Foreseeing from small pieces where a 2-RDM bound needs help: 8 electrons in 8 orbitals of thioketene

Thioketene (C₂H₂S, SMILES C=C=S, with its heavy atoms numbered from the left). It lies in the yz plane. Bond lengths in Å: C1–C2 1.29; C2–S 1.56. We keep 8 electrons in 8 localized RHF/6-31G orbitals, and freeze the other 22. Filled in the mean field: 1 = s(S), 2 = πx(C1–C2), 3 = πy(C2–S), 4 = px(S). Empty: 5 = πy*(C2–S), 6 = πx*(C1–C2), 7 = outer px(S), 8 = outer s(S). Outer orbitals lie beyond the valence shells.

H = Σ h_pq E_pq + ½ Σ (pq|rs)(E_pq E_rs − δ_qr E_ps), where E_pq = a_p†a_q + b_p†b_q, and a and b annihilate up and down electrons. Our bounds are for this finite model, defined by these rounded integrals, with h_pq = h_qp, (pq|rs) = (qp|rs) = (rs|pq) and all others zero. Repulsion integrals under 10 were replaced by their mean field. All energies are in millihartree.
h11 = −3225, h22 = −2344, h33 = −2863, h44 = −2842, h55 = −2546, h66 = −2154, h77 = −1842, h88 = −1902, h18 = 351, h24 = −179, h26 = 335, h35 = 90, h46 = −133, h47 = 426, h67 = 83
(11|11) = 561, (11|22) = 200, (11|33) = 394, (11|44) = 445, (11|55) = 329, (11|66) = 241, (11|77) = 357, (11|88) = 408, (22|22) = 467, (22|33) = 281, (22|44) = 241, (22|55) = 377, (22|66) = 458, (22|77) = 217, (22|88) = 185, (33|33) = 409, (33|44) = 372, (33|55) = 396, (33|66) = 310, (33|77) = 310, (33|88) = 313, (44|44) = 442, (44|55) = 331, (44|66) = 277, (44|77) = 354, (44|88) = 343, (55|55) = 482, (55|66) = 403, (55|77) = 284, (55|88) = 271, (66|66) = 475, (66|77) = 241, (66|88) = 211, (77|77) = 313, (77|88) = 299, (88|88) = 338
(13|13) = 58, (14|14) = 83, (15|15) = 38, (16|16) = 13, (17|17) = 23, (18|18) = 64, (24|24) = 13, (25|25) = 11, (26|26) = 133, (34|34) = 18, (35|35) = 111, (38|38) = 15, (46|46) = 41, (47|47) = 56, (48|48) = 20, (56|56) = 15, (67|67) = 13, (78|78) = 48
(11|18) = −116, (11|24) = 12, (11|26) = −47, (11|35) = −104, (11|46) = 79, (11|47) = −100, (11|67) = −35, (22|35) = 94, (22|46) = −67, (22|47) = −20, (22|67) = 23, (33|18) = −51, (33|24) = 24, (33|26) = −69, (33|35) = −16, (33|46) = 22, (33|47) = −66, (33|67) = −10, (44|18) = −66, (44|24) = 19, (44|26) = −52, (44|35) = −55, (44|46) = 58, (44|47) = −86, (44|67) = −27, (55|18) = −35, (55|24) = 28, (55|26) = −90, (55|27) = −17, (55|35) = 77, (55|46) = −19, (55|47) = −52, (55|67) = 13, (66|18) = −17, (66|26) = −18, (66|27) = −14, (66|35) = 88, (66|46) = −59, (66|47) = −34, (66|67) = 24, (77|18) = −42, (77|24) = 16, (77|26) = −46, (77|35) = −35, (77|46) = 39, (77|47) = −49, (77|67) = −16, (88|18) = −57, (88|24) = 10, (88|26) = −37, (88|35) = −63, (88|46) = 50, (88|47) = −47, (88|67) = −17
(13|15) = −45, (14|16) = 32, (14|17) = −31, (14|78) = 51, (16|17) = −12, (16|78) = 20, (17|48) = 13, (17|78) = −10, (18|35) = 30, (18|46) = −21, (18|47) = 43, (18|67) = 16, (24|26) = −39, (25|56) = −10, (26|27) = 13, (26|35) = −27, (26|47) = 12, (34|45) = −10, (35|46) = −49, (35|47) = 23, (35|67) = 25, (46|47) = −22, (46|67) = −17, (47|67) = 16, (48|78) = 13

We want to raise a lower bound on the energy E of the lowest singlet. In a large molecule, trying every condition would be too slow. Can small pieces of it, as in the method of increments, tell us which to add? The variational 2-RDM (two-electron reduced density matrix) lower bound, or bootstrap, is a semidefinite program. Its unknowns are the one- and two-body moments (expectation values), and it minimizes ⟨H⟩ under conditions that the true state meets. The moments that it finds, the minimizer, need not be those of any state. They can be taken real, and averaged over spin rotations and the changes of orbitals' signs that leave H unchanged. We start with the sum rules ⟨N⟩ = 8, ⟨E_pq N⟩ = 8⟨E_pq⟩ and ⟨S²⟩ = 0, and with ⟨O†O⟩ ≥ 0 for every O that removes two electrons (the P condition), adds two (Q) or moves one (G). At each step we try several further conditions, and keep the cheapest that gains at least three quarters as much as the best.

For orbital 1, say, α1 = a1†a1, β1 = b1†b1, α1′ = 1 − α1, n1 = E11, m1 = 2 − n1, S1 is its spin, and z1, s1 and d1 project on zero, single and double occupation. A configuration lists the number of electrons in each orbital. The upper bound comes from a truncated configuration-interaction (CI) trial state, here CISDT (up to three electrons moved from 22220000), at −13345.975. Its main configurations, with their weights rounded down, are 22220000 93.1%, 20220200 2.7%, 22022000 1.6%, 22111100 0.78%, 22121000 0.21%, 21210200 0.17%. We build several such states with the help of full CI, which is affordable here, and pick one with a small error. Full CI also guides the search, by showing how much is left to gain. Numbers are computed in floating point unless they are called proved. Proved bounds are rounded outwards. Unproved energies and gains can be off by 1 in their last digit, as we round them so that they add up. Working uses the printed numbers, an expectation value given without working uses the unrounded moments, and a 0 may be a small number rounded.

We group each empty orbital with the filled one with which it has the largest exchange integral (pq|pq), which gives {1,8}, {2,6}, {3,5} and {4,7}. A piece is a few of these groups, with the other orbitals frozen at their mean-field occupations. P, Q and G are exact for two electrons or two holes, so the error starts with pairs of groups. We compare them with the lowest singlet of each such piece that has two to four empty orbitals.
piece | filled orbitals | largest integral that excites both | gap
{1,2,6,8} | s(S) and πx(C1–C2) | none | 0.118
{1,3,5,8} | s(S) and πy(C2–S) | (18|35) = 30 | 0.510
{1,4,7,8} | s(S) and px(S) | (18|47) = 43 | 0.174
{2,3,5,6} | πx(C1–C2) and πy(C2–S) | (26|35) = −27 | 0.683
{2,4,6,7} | πx(C1–C2) and px(S) | (26|47) = 12 | 0.424
{3,4,5,7} | πy(C2–S) and px(S) | (35|47) = 23 | 0.112
If these errors simply added, the whole bound's would be 2.021.

Step 1. P, Q and G give −13356.212, which leaves a gap of 10.237. We show a few of the moments, rounded, in units of 10⁻⁴. We mostly pick ones that differ a lot from the trial state's, or that a test below depends on.
moment | meaning | trial state | minimizer
z1 | s(S) empty | 16 | 39
m2m3 | holes in πx(C1–C2) times holes in πy(C2–S) | 17 | 342
m2n5 | holes in πx(C1–C2) times electrons in πy*(C2–S) | 23 | 449
m2n6 | holes in πx(C1–C2) times electrons in πx*(C1–C2) | 1149 | 1369
S1·S4 | spin correlation of s(S) and px(S) | −7 | −17
E62² | a pair from πx(C1–C2) to πx*(C1–C2) | −3190 | −3468
E63E54 | electrons from πy(C2–S) to πx*(C1–C2) and from px(S) to πy*(C2–S) | −902 | −1501
Against the trial state, the minimizer changes the terms of H that move no electrons by +13.20. Among the others, it saves most on moving two electrons from πy(C2–S) and px(S) to πy*(C2–S) and πx*(C1–C2) (−4.77), then a pair from πx(C1–C2) to πx*(C1–C2) (−3.69), then a pair from πy(C2–S) to πy*(C2–S) (−3.67).
With K = n5 + n6 + n7 + n8 electrons excited, ⟨K(K − 1)⟩/⟨K⟩ would be 1 for double excitations alone. It is 1.01 in the trial state and 2.04 in the minimizer, whose excitations come in larger bunches.

To find the numbered tests, we scan thousands of simple inequalities at the minimizer, and pick a few that it breaks, favouring short ones with a large estimated gain.

(1) An odd number of electrons in πx(C1–C2), πy*(C2–S) and πx*(C1–C2) leaves a net spin. With Y = m2 − n5 − n6 + 1 and T = S2 − S5 + S6, Y + 2Tz is odd, so its square is at least 1, and averaging over rotations gives 3Y² + 4T² ≥ 3.
⟨Y²⟩ = ⟨1 + 3 m2 − n5 − n6 + 2 z2 + 2 d5 + 2 d6 − 2 m2n5 − 2 m2n6 + 2 n5n6⟩ = 10000 + 3(696) − 669 − 787 + 2(329) + 2(249) + 2(354) − 2(449) − 2(1369) + 2(332) = 9524
⟨T²⟩ = ⟨¾ s2 + ¾ s5 + ¾ s6 − 2 S2·S5 + 2 S2·S6 − 2 S5·S6⟩ = ¾(37) + ¾(171) + ¾(78) − 2(4) + 2(−12) − 2(28) = 126.5
⟨3Y² + 4T² − 3⟩ = 3(9524) + 4(126.5) − 30000 = −922, which is impossible. The trial state gives 580.

(2) W = 2 S1·S8 + S1·S4 vanishes unless s(S) has an unpaired electron. If only orbital 8 has one too, W ≥ −3/2, and if only 4 has, W ≥ −¾. If both have, W is ¾ in the quartet and −¾ ± ½√3 in the doublets. So, rounding down, W ≥ −(13/8) s1.
⟨(13/8) s1 + 2 S1·S8 + S1·S4⟩ = (13/8)(16) + 2(−15) + (−17) = −21, which is impossible. The trial state gives 2.3.

Erdahl's T1 condition is ⟨O†O + OO†⟩ ≥ 0 for any sum O of products of three annihilators. The three-body terms cancel. T2 is like T1, but for products of a creator followed by two annihilators. Braces limit O to some orbitals. Doublet or quartet limits O to that spin. We can ask that a few orbitals have a positive reduced density matrix, with only the electron numbers and spins that the other orbitals can complete. Its higher moments are new unknowns, shared with any other condition on those orbitals.
A condition's cost is its number of Lagrange multipliers: one for an equation or inequality, and r(r + 1)/2 for each spin block with r rows, which makes 6304 for P, Q and G. Its gain is the rise in the bound when we add it and solve again. Its gain in its piece is defined in the same way, for the piece made of its own orbitals, with the conditions kept so far that lie there.
condition | cost | gain in its piece | gain
T1 on {1,2,6,8} | 220 | 0.104 | 0.048
T1 on {1,3,5,8} | 220 | 0.489 | 0.388
T1 on {2,4,6,7} | 220 | 0.423 | 1.457
quartet T2 on {1,4,7,8} | 300 | 0.159 | 0.639
quartet T2 on {2,3,5,6} | 300 | 0.605 | 0.582
density matrix of {3,4,5,7} | 945 | 0.112 | 0.516
We keep T1 on {2,4,6,7}, and the gap falls to 8.780.

Step 2.
moment | meaning | trial state | minimizer
z1 | s(S) empty | 16 | 40
m2m3 | holes in πx(C1–C2) times holes in πy(C2–S) | 17 | 375
m2n5 | holes in πx(C1–C2) times electrons in πy*(C2–S) | 23 | 467
S1·S4 | spin correlation of s(S) and px(S) | −7 | −16
E53² | a pair from πy(C2–S) to πy*(C2–S) | −2501 | −2815
⟨K(K − 1)⟩/⟨K⟩ is 1.91, against 1.01 in the trial state.

The negative eigenvalues of the whole T1 matrix, over spin orbitals, add up to −2563 in those units, with most weight on products of the orbitals 256 (19%), 347 (12%), 137 (5%) and 148 (4%). Those of T2 add up to −11110, led by 3†26 (4%), 5†37 (3%), 5†18 (2%) and 5†47 (2%).

(3) The spin of s(S) can't pair fully with px(S), πy*(C2–S) and outer s(S) at once. They have spin j ≤ 3/2, and its product with a spin ½ is at least −(j + 1)/2. So S1·(S4 + S5 + S8) ≥ −(5/4) s1.
⟨(5/4) s1 + S1·S4 + S1·S5 + S1·S8⟩ = (5/4)(15) + (−16) + (−1) + (−15) = −13.25, which is impossible. The trial state gives 11.2.

(4) An odd number of electrons in πx(C1–C2), πy*(C2–S) and πx*(C1–C2) leaves a net spin. With Y = m2 − n5 − n6 + 1 and T = S2 + 2 S3 + S5 + S6, Y + 2Tz is odd, so 3Y² + 4T² ≥ 3.
⟨Y²⟩ = ⟨1 + 3 m2 − n5 − n6 + 2 z2 + 2 d5 + 2 d6 − 2 m2n5 − 2 m2n6 + 2 n5n6⟩ = 10000 + 3(703) − 672 − 796 + 2(330) + 2(248) + 2(351) − 2(467) − 2(1345) + 2(311) = 9497
⟨T²⟩ = ⟨¾ s2 + 3 s3 + ¾ s5 + ¾ s6 + 4 S2·S3 + 2 S2·S5 + 2 S2·S6 + 4 S3·S5 + 4 S3·S6 + 2 S5·S6⟩ = ¾(42) + 3(138) + ¾(176) + ¾(94) + 4(−2) + 2(−1) + 2(−11) + 4(−112) + 4(−15) + 2(20) = 148
⟨3Y² + 4T² − 3⟩ = 3(9497) + 4(148) − 30000 = −917, which is impossible. The trial state gives 580.

T2′ extends T2 by letting each of its two squares add its own single annihilators, on any of the same orbitals, to O.
condition | cost | gain in its piece | gain
T1 on {1,2,6,8} | 220 | 0.104 | 0.033
T1 on {2,3,5,6} | 220 | 0.605 | 0.429
quartet T2 on {1,4,7,8} | 300 | 0.159 | 0.509
quartet T2 on {3,4,5,7} | 300 | 0.080 | 0.217
density matrix of {1,3,5,8} | 945 | 0.510 | 1.319
T1 on {1,2,3,5,6,8} | 2695 | 1.292 | 0.979
T2′ on {1,4,7,8} | 2928 | 0.174 | 0.685
We keep the density matrix of {1,3,5,8}, and the gap falls to 7.461.

Step 3.
moment | meaning | trial state | minimizer
m2m3 | holes in πx(C1–C2) times holes in πy(C2–S) | 17 | 306
m2n5 | holes in πx(C1–C2) times electrons in πy*(C2–S) | 23 | 419
m2n6 | holes in πx(C1–C2) times electrons in πx*(C1–C2) | 1149 | 1343
E53² | a pair from πy(C2–S) to πy*(C2–S) | −2501 | −2831
E62² | a pair from πx(C1–C2) to πx*(C1–C2) | −3190 | −3440
⟨K(K − 1)⟩/⟨K⟩ is 1.75, against 1.01 in the trial state.

(5) This tests the amplitude for moving two electrons from πy(C2–S) and px(S) to πy*(C2–S) and πx*(C1–C2) with the T2 operators u = a3†a2a6, v = b2†a4b5 and w = a5†a2a4, writing (u,v) for ⟨u†v + vu†⟩.
(u,u) = ⟨α2α3′α6 + α2′α3α6′⟩ = ⟨½ m2 − ¼ m2m3 − ¼ m2n6 + ¼ m3n6 − ⅓ S2·S3 + ⅓ S2·S6 − ⅓ S3·S6⟩ = ½(699) − ¼(306) − ¼(1343) + ¼(247) − ⅓(0) + ⅓(−11) − ⅓(−13) ≈ −0.3, which is already impossible
(v,v) = ⟨β2′α4β5 + β2α4′β5′⟩ = ⟨½ m4 − ¼ m2m4 + ¼ m2n5 − ¼ m4n5 + ⅓ S2·S4 − ⅓ S2·S5 − ⅓ S4·S5⟩ = ½(271) − ¼(168) + ¼(419) − ¼(156) + ⅓(−9) − ⅓(−4) − ⅓(−24) ≈ 166
(w,w) = ⟨α2α4α5′ + α2′α4′α5⟩ = ⟨1 − ½ m2 − ½ m4 − ½ n5 + ¼ m2m4 + ¼ m2n5 + ¼ m4n5 + ⅓ S2·S4 − ⅓ S2·S5 − ⅓ S4·S5⟩ = 10000 − ½(699) − ½(271) − ½(651) + ¼(168) + ¼(419) + ¼(156) + ⅓(−9) − ⅓(−4) − ⅓(−24) ≈ 9382
(u,v) = 0
(u,w) = ⟨−a5†a6†a4a3⟩ = ⟨−⅙ E53E64 + ⅙ E63E54⟩ = −⅙(1968) + ⅙(−1393) ≈ −560
(v,w) = ⟨−a5†b5†b2a2⟩ = ⟨−½ E52²⟩ = −½(−734) = 367
For O = 16u − 2v + w, (O,O) = 256(−0.3) + 4(166) + 9382 − 64(0) + 32(−560) − 4(367) ≈ −9419, which is impossible. The trial state gives 2476.

From here on, if no candidate gains much, we also try T2′ on one or two pieces of three groups, which we pick by an estimate on the whole molecule.
condition | cost | gain in its piece | gain
quartet T2 on {1,4,7,8} | 300 | 0.159 | 0.226
quartet T2 on {2,3,5,6} | 300 | 0.605 | 0.210
T1 on {1,2,3,5,6,8} | 2695 | 0.486 | 0.412
T2′ on {1,2,6,8} | 2928 | 0.118 | 0.046
T2′ on {1,3,5,8} | 2928 | 0.000 | 0.000
T2′ on {3,4,5,7} | 2928 | 0.112 | 0.235
quartet T2 on {1,2,4,6,7,8} | 4095 | 0.760 | 1.339
quartet T2 on {1,3,4,5,7,8} | 4095 | 0.462 | 0.615
We keep quartet T2 on {1,2,4,6,7,8}, and the gap falls to 6.122.

Step 4.
moment | meaning | trial state | minimizer
m2m3 | holes in πx(C1–C2) times holes in πy(C2–S) | 17 | 325
m2n5 | holes in πx(C1–C2) times electrons in πy*(C2–S) | 23 | 383
m4n7 | holes in px(S) times electrons in outer px(S) | 94 | 169
n5n7 | electrons in πy*(C2–S) times electrons in outer px(S) | 10 | 180
E53² | a pair from πy(C2–S) to πy*(C2–S) | −2501 | −2823
Against the trial state, the minimizer changes the terms of H that move no electrons by +10.24. Among the others, it saves most on moving a pair from πy(C2–S) to πy*(C2–S) (−3.57), then a pair from πx(C1–C2) to πx*(C1–C2) (−3.20), then two electrons from πy(C2–S) and px(S) to πy*(C2–S) and πx*(C1–C2) (−2.18).
⟨K(K − 1)⟩/⟨K⟩ is 1.63, against 1.01 in the trial state.

The negative eigenvalues of T1 add up to −1300, led by 256 (28%), 347 (20%), 137 (6%) and 337 (5%). Those of T2 add up to −5180, led by 3†26 (7%), 5†47 (5%), 5†37 (5%) and 5†35 (3%).

(6) This tests the amplitude for moving two electrons from πy(C2–S) and px(S) to πy*(C2–S) and πx*(C1–C2) with the T2 operators u = b5†a4a7 and v = b3†a6a7.
(u,u) = ⟨α4β5′α7 + α4′β5α7′⟩ = ⟨½ n7 + ¼ m4n5 − ¼ m4n7 − ¼ n5n7 + ⅓ S4·S5 + ⅓ S4·S7 + ⅓ S5·S7⟩ = ½(107) + ¼(136) − ¼(169) − ¼(180) + ⅓(−24) + ⅓(−22) + ⅓(1) = −14.75, which is already impossible
(v,v) = ⟨β3′α6α7 + β3α6′α7′⟩ = ⟨1 − ½ m3 − ½ n6 − ½ n7 + ¼ m3n6 + ¼ m3n7 + ¼ n6n7 + ⅓ S3·S6 + ⅓ S3·S7 + ⅓ S6·S7⟩ = 10000 − ½(596) − ½(816) − ½(107) + ¼(263) + ¼(169) + ¼(79) + ⅓(−22) + ⅓(−1) + ⅓(−6) ≈ 9359
(u,v) = ⟨−a6†b5†b3a4⟩ = ⟨−⅓ E53E64 − ⅙ E63E54⟩ = −⅓(1905) − ⅙(−1383) = −404.5
For O = 20u + v, (O,O) = 400(−14.75) + 9359 + 40(−404.5) = −12721, which is impossible. The trial state gives 3697.

condition | cost | gain in its piece | gain
T1 on {1,4,7,8} | 220 | 0.159 | 0.012
T1 on {3,4,5,7} | 220 | 0.080 | 0.223
density matrix of {1,2,6,8} | 945 | 0.118 | 0.000
density matrix of {2,3,5,6} | 945 | 0.683 | 0.700
T1 on {1,3,4,5,7,8} | 2695 | 0.464 | 0.593
T2′ on {1,3,5,8} | 2928 | 0.000 | 0.000
T2′ on {2,4,6,7} | 2928 | 0.001 | 0.145
quartet T2 on {1,3,4,5,7,8} | 4095 | 0.462 | 0.351
T2′ on {2,3,4,5,6,7} | 30201 | 2.538 | 2.249
We keep T2′ on {2,3,4,5,6,7}, and the gap falls to 3.873.

Step 5.
moment | meaning | trial state | minimizer
m2 | holes in πx(C1–C2) | 588 | 667
m3 | holes in πy(C2–S) | 486 | 563
n5 | electrons in πy*(C2–S) | 497 | 580
E53² | a pair from πy(C2–S) to πy*(C2–S) | −2501 | −2767
E62² | a pair from πx(C1–C2) to πx*(C1–C2) | −3190 | −3403

condition | cost | gain in its piece | gain
T1 on {1,2,6,8} | 220 | 0.104 | 0.000
T1 on {2,3,5,6} | 220 | 0.605 | 0.000
density matrix of {1,4,7,8} | 945 | 0.174 | 0.202
density matrix of {2,3,5,6} | 945 | 0.683 | 0.001
density matrix of {2,4,6,7} | 945 | 0.001 | 0.000
density matrix of {3,4,5,7} | 945 | 0.112 | 0.001
T1 on {1,3,4,5,7,8} | 2695 | 0.464 | 0.138
T1 on {2,3,4,5,6,7} | 2695 | 0.002 | 0.019
T2′ on {1,2,3,5,6,8} | 30201 | 0.796 | 0.003
T2′ on {1,2,4,6,7,8} | 30201 | 0.187 | 0.276
T2′ on {1,3,4,5,7,8} | 30201 | 0.619 | 0.342
The last addition has cut the gain of the density matrix of {2,3,5,6} from 0.700 to 0.001. We keep T2′ on {1,3,4,5,7,8}, and the gap falls to 3.531.

At two of the five steps, a condition with the largest gain in its piece also gained most in the whole. These five additions cost 65662. Leaving out each addition in turn would lose 0.000, 0.046, 0.170, 1.984 and 0.342. So T1 on {2,4,6,7} could now be dropped. For comparison, P, Q and G would leave 4.618 with all of T1 at a cost of 15792, or 2.473 with all of T2′ at a cost of 164856.

For the conditions that we kept, the Lagrange multipliers write H as a constant plus terms with nonnegative expectation values (a sum-of-squares certificate, too long to print). Rounding them and the trial state, checking in exact arithmetic and rounding the result outwards proves −13349.507 ≤ E ≤ −13345.974.
Evaluating the certificate in the trial state shows where the remaining gap is, rounded so as to add up: 0.182 in P, 0.171 in Q, 1.541 in G, 0.225 in the density matrix of {1,3,5,8}, 0.110 in quartet T2 on {1,2,4,6,7,8}, 1.151 in T2′ on {2,3,4,5,6,7} and 0.151 in T2′ on {1,3,4,5,7,8}. The other condition has under 0.001. Full CI gives −13348.241, so 2.266 of the gap is the trial state's own error.